Bounds on the magnetization curve of the mixed-spin (1, 1/2) Heisenberg antiferromagnet on a partly diamond-decorated Union Jack lattice, J = (1/5, 1/5, 1/5, 1)

Spins 1 (A sites) and 1/2 (B and C sites) sit on the infinite Union Jack lattice with each bond of one kind replaced by a bonded pair of sites, each joined to both its ends. Its 2D cell has ten sites (A, B, C1 to C8), and A(1,0) is A shifted by (1,0) cells. Each cell's 22 bonds form four symmetry classes:
class 1, J₁ = 1/5: A–A(1,0), A–A(0,1) (original bonds, making a connected net)
class 2, J₂ = 1/5: A–C1, A–C2, A–C3, A–C4, A–C5, A–C6, A–C7, A–C8 (making eight-arm stars)
class 3, J₃ = 1/5: B–C1(0,−1), B–C2, B–C3(1,−1), B–C4, B–C5(0,−1), B–C6(1,−1), B–C7(1,0), B–C8(1,0) (making eight-arm stars)
class 4, J₄ = 1: C1–C5, C2–C4, C3–C6, C7–C8 (making dimers)
H = Σ J Sᵢ·Sⱼ − h Σ Sᶻᵢ counts each bond once, with ħ = 1. Bound the ground-state energy per site e at every h ≥ 0, and the field h* at which all spins become polarized.

Decimal bounds and ranges are rounded outwards (lower ends down, upper ends up), the cone's coefficient of sin²θ up and its highest h down. Gaps come from the rounded bounds.

Let c₁, c₂, c₃, c₄ be the mean of ⟨S·S⟩ over each class, and m that of ⟨Sᶻ⟩, which by site letter is m = (1/10)m(A) + (1/10)m(B) + (4/5)m(C). Then e = (1/25)c₁ + (4/25)c₂ + (4/25)c₃ + (2/5)c₄ − hm. A piece with total spin T has Tᶻ ≤ T, so any rising line under its levels, plotted against T, is an operator inequality in Tᶻ. Averaged over the piece's symmetry copies, it holds for these means in any state. S₁, S₂, … are a piece's spins as listed, and a sum of spins shares its letter with its quantum number.

The bond A–A(1,0) has levels −2, −1, 1 at T = 0, 1, 2, so c₁ ≥ max[−2, 2m(A) − 2, 4m(A) − 3].
The bond C1–A has levels −1, 1/2 at T = 1/2, 3/2, so c₂ ≥ max[−1, (3/2)m(A) + (3/2)m(C) − 7/4].
The bond B–C1(0,−1) has levels −3/4, 1/4 at T = 0, 1, so c₃ ≥ max[−3/4, m(B) + m(C) − 3/4].
The bond C1–C5 likewise gives c₄ ≥ max[−3/4, 2m(C) − 3/4].
(a) On the eight-arm star {A, C1, C2, C3, C4, C5, C6, C7, C8}, K = S₂+…+S₉ and T = S₁+K give S₁·K = (1/2)T(T+1) − (1/2)K(K+1) − 1. Its lowest level for each T is −2, −3, −4, −5, −1, 4 at T = 0, 1, 2, 3, 4, 5, and Tᶻ averages to m(A) + 8m(C). So
  8c₂ ≥ max[−5, 4m(A) + 32m(C) − 17, 5m(A) + 40m(C) − 21].
(b) On the triangle {C1, C5, B(0,1)}, T = S₁+S₂+S₃ gives S₁·S₂ + S₁·S₃ + S₂·S₃ = (1/2)T(T+1) − 9/8. Its lowest level for each T is −3/4, 3/4 at T = 1/2, 3/2, and Tᶻ averages to m(B) + 2m(C). So
  2c₃ + c₄ ≥ max[−3/4, (3/2)m(B) + 3m(C) − 3/2].
(c) On the triangle {A, C1, C5}, K = S₂+S₃ and T = S₁+K give S₁·K + 2S₂·S₃ = (1/2)T(T+1) + (1/2)K(K+1) − 5/2. Its lowest level for each T is −3/2, −3/2, 3/2 at T = 0, 1, 2, and Tᶻ averages to m(A) + 2m(C). So
  2c₂ + 2c₄ ≥ max[−3/2, 3m(A) + 6m(C) − 9/2].
(d) On the square {A, A(1,1), A(1,0), A(0,1)} (opposite corners first), K = S₁+S₂, L = S₃+S₄ and T = K+L give K·L = (1/2)T(T+1) − (1/2)L(L+1) − (1/2)K(K+1). Its lowest level for each T is −6, −5, −3, 0, 4 at T = 0, 1, 2, 3, 4, and Tᶻ averages to 4m(A). So
  4c₁ ≥ max[−6, 4m(A) − 6, 8m(A) − 7, 12m(A) − 9, 16m(A) − 12].

Minimizing e under these, with c₁ ≤ 1, c₂ ≤ 1/2, c₃ ≤ 1/4, c₄ ≤ 1/4, |m(A)| ≤ 1, |m(B)| ≤ 1/2 and |m(C)| ≤ 1/2, gives a broken line:
h | optimal c₁, c₂, c₃, c₄ | optimal m(A), m(B), m(C) | e ≥
0 to 2/5 | −3/2, 0, 0, −3/4 | 0, 1/2, 0 | −9/25 − (1/20)h
2/5 to 8/15 | −5/4, 0, 0, −3/4 | 1/4, 1/2, 0 | −7/20 − (3/40)h
8/15 to 4/5 | −5/4, −5/8, −5/16, −1/8 | 1/4, −1/8, 5/16 | −1/4 − (21/80)h
4/5 to 11/10 | −1, −5/8, −5/16, −1/8 | 3/8, −1/8, 5/16 | −6/25 − (11/40)h
11/10 to 6/5 | −45/44, −5/8, −29/88, −1/11 | 4/11, −7/44, 29/88 | −23/100 − (25/88)h
6/5 to 20/11 | −45/44, −5/8, 29/176, −1/11 | 4/11, 1/2, 29/88 | −83/550 − (7/20)h
20/11 to 19/10 | −3/4, −3/8, 3/16, 0 | 1/2, 1/2, 3/8 | −3/50 − (2/5)h
19/10 to 21/10 | −3/4, −1/8, 7/32, 1/8 | 1/2, 1/2, 7/16 | 7/200 − (9/20)h
21/10 to 11/5 | −3/4, 3/16, 1/4, 1/4 | 1/2, 1/2, 1/2 | 7/50 − (1/2)h
11/5 to 13/5 | 0, 11/32, 1/4, 1/4 | 3/4, 1/2, 1/2 | 39/200 − (21/40)h
above 13/5 | 1, 1/2, 1/4, 1/4 | 1, 1/2, 1/2 | 13/50 − (11/20)h
As e is concave in h, and its slope is at least −11/20, only the corners need proof, each by a positive combination of the inequalities. For example:
  h = 0: e = (4/25)c₄ + (2/25)(2c₃ + c₄) + (4/25)(c₂ + c₄) + (1/25)c₁ ≥ −3/25 − 3/50 − 3/25 − 3/50 = −9/25
  h = 6/5: e = (82/275)(c₄ − 2m(C)) + (34/275)c₂ + (2/275)(2c₂ − m(A) − 8m(C)) + (1/25)(4c₃ + 2c₄ − 3m(B) − 6m(C)) + (3/275)(2c₂ + 2c₄ − 3m(A) − 6m(C)) + (1/25)(c₁ − 2m(A)) ≥ −123/550 − 17/220 − 17/550 − 3/25 − 27/550 − 7/100 = −157/275
  h = 13/5: e = (1/10)(−m(B)) + (8/25)(−m(C)) + (1/25)(c₁ − 4m(A)) + (4/25)(c₃ − m(B) − m(C)) + (2/5)(c₄ − 2m(C)) + (1/50)(8c₂ − 5m(A) − 40m(C)) ≥ −1/20 − 4/25 − 3/25 − 3/25 − 3/10 − 21/50 = −117/100

Trial states give upper bounds. In the cone state the spins have azimuth 0° at A, 45° at B, 225° at C1, 270° at C2, 120° at C3, 120° at C4, 60° at C5, 270° at C6, 255° at C7, 90° at C8, advancing by 180° and 180° per cell along the axes, and one polar angle θ. So e ≤ −0.1497 sin²θ + (13/50) cos²θ − (11/20)h cos θ, which is least at cos θ ≈ 0.6712 h, up to 1.
State 1 has each class-4 bond at its lowest level with T = Tᶻ = 0, and the other spins up: c₁ = 1, c₂ = 0, c₃ = 0, c₄ = −3/4 and m = 3/20, so e ≤ −13/50 − (3/20)h.
State 2 has all spins up: c₁ = 1, c₂ = 1/2, c₃ = 1/4, c₄ = 1/4 and m = 11/20, so e ≤ 13/50 − (11/20)h.

The pieces are added one at a time below. Gaps are relative to 0.2600, the size of the trial energy at h = 0. The last column is what the inequalities allow once e is at most the trial energy, before that is rounded.
h | e ≥ from bonds | with (a) | with (b) | with (c) | with (d) | e ≤ | gap | m over its saturated value
0 | −0.6600 | −0.6000 | −0.4800 | −0.3800 | −0.3600 | −0.2600 (state 1) | 38% | ≤ 0.45
0.5 | −0.6600 | −0.6000 | −0.5050 | −0.4050 | −0.3875 | −0.3350 (state 1) | 20% | ≤ 0.62
1 | −0.6700 | −0.6100 | −0.5400 | −0.5250 | −0.5150 | −0.4100 (state 1) | 40% | 0.09 to 0.83
1.5 | −0.7850 | −0.7104 | −0.6879 | −0.6860 | −0.6760 | −0.5650 (state 2) | 43% | 0.32 to 1.00
2 | −1.0000 | −0.8800 | −0.8750 | −0.8750 | −0.8650 | −0.8400 (state 2) | 9.6% | 0.61 to 1.00
2.5 | −1.2250 | −1.1200 | −1.1200 | −1.1200 | −1.1175 | −1.1150 (state 2) | 0.96% | 0.93 to 1.00

Above h = 13/5 the lower bound equals the polarized state's energy, so h* ≤ 13/5. The cone is lower than that state up to h = 1.489. Small tilts εu, with u = 9, 0, −1, −1, −1, −1, −1, −1, −1, −1 on A, B, C1, C2, C3, C4, C5, C6, C7, C8 and reversed with each step along the first or second axis, do better. As Σ(uᵢ − uⱼ)² is 648, 800, 8 and 0 by class, they change a cell's energy by ε²/2 times hΣSᵢuᵢ² − ΣJSᵢSⱼ(uᵢ − uⱼ)² = 85h − 210, which is negative for h < 42/17. So 2.470 ≤ h* ≤ 2.600.